One electron on the bare nuclei of C₃H₄S (SMILES C#CCS)

The 8 nuclei of C₃H₄S are fixed by this idealized Z-matrix, in bohr and degrees:
C1
C2 C1 2.25
C3 C2 2.75 C1 180
S4 C3 3.45 C2 112
H5 C1 2 C2 180
H6 C3 2.05 C2 110 S4 −120
H7 C3 2.05 C2 110 S4 120
H8 S4 2.55 C3 96 C2 55
One nonrelativistic electron in ℝ³ has H = −½Δ − Σ Zᵢ/rᵢ in atomic units. We enclose the deepest levels of this ion, C₃H₄S³⁷⁺.

Bounds are rounded outwards (lower ones down, upper ones up). Percentages come from the printed numbers.

Near a nucleus Z, the other 7 attract by Φ + U₁ + U₂ + …, where the multipole Uₗ has the angular mean square (Mₗrˡ)²/(2l+1), so M₁ is the field. Its 1s level should be near e = −Z²/2 − Φ. Distances are shown rounded, but all sums use them unrounded.
S4: Φ = 6/7.06 + 6/5.15 + 6/3.45 + 1/8.89 + 2×1/4.52 + 1/2.55 ≈ 4.700, so e ≈ −132.700. The fields, 0.50 from C3, 0.23 from C2, 0.15 from H8, 0.12 from C1 and 3 more, combine to M₁ = 0.920; M₂ = 0.177 and M₃ = 0.055.

Cutting space into disjoint balls and their exterior, with Neumann conditions, lowers every level. For a nucleus alone in a ball of radius d, the slopes of hydrogen's regular s and p solutions at Zd give floors, in units of Z²: S (d = 1) has its first two levels above −0.501×256 and −0.126×256; C (d = 0.7) has no level under −0.522×36; H (d = 0.6) has no level under −2.557. In S4's ball the others attract by at most Σ Z/(distance − 1) ≈ 6/6.06 + 6/4.15 + 6/2.45 + 1/7.89 + 2×1/3.52 + 1/1.55, which rounds up to 6.3. The exterior's potential is harmonic, so it is lowest on some ball's surface. For each ball, here are that attraction, the floors under its first two levels, and the floor under the potential on its surface.
ball | others | first | second | surface
C1 | 9.1 | −27.9 | – | −17.7
C2 | 11.6 | −30.4 | – | −20.2
C3 | 12.1 | −30.9 | – | −20.7
S4 | 6.3 | −134.6 | −38.6 | −22.3
H8 (the worst H) | 12.6 | −15.2 | – | −14.3
So at most one level lies under ρ = −38.6, set by S4's second level, and the ground energy is at least −134.6, against −722 for the united atom. The balls tried give no ρ a full hartree above the 1s levels of C, so those aren't enclosed.

With that count, Temple's lower bound lies about σ²/(−38.6 − e) under the energy of a trial function with variance σ². A plain 1s has σ² ≈ M₁²/Z² + 9M₂²/2Z⁴ + 45M₃²/Z⁶. The factor 1 + Σ Uₗ(1/(lZ²) + r/((l+1)Z)), over l ≤ L, cancels those multipoles and gains about 9M₁²/4Z⁴ + 15M₂²/2Z⁶ + 525M₃²/8Z⁸.
S4: σ² ≈ 0.920²/256 + 0.177²/14564 + 0.055²/372827 ≈ 0.0033, and with every remainder bounded it is at most 0.0034, costing 0.0034/94.1 = 3.6×10⁻⁵. Polarizing gains 2.9×10⁻⁵ + 1.4×10⁻⁸ + 4.6×10⁻¹¹, and leaves σ² ≤ 2.4×10⁻⁶, 1.5×10⁻⁸, 6.2×10⁻⁹ for L = 1, 2, 3.

Temple's and Ritz's bounds take 80 ms of interval arithmetic. The table has the level's enclosure without polarization, its widths before rounding as L grows, and the best enclosure.
level | near | L=0 | widths at L=1, 2, 3 | best | width/Φ
1 | S4 | [−132.699991, −132.699955] | 2×10⁻⁸, 2×10⁻¹⁰, 7×10⁻¹¹ | [−132.699984798, −132.699984797] | 2×10⁻⁸%

To more digits S4's e is in [−132.6999558, −132.6999557], so level 1 lies between 2.89×10⁻⁵ and 2.91×10⁻⁵ below it. The balls' −134.6 was 1.4% too low.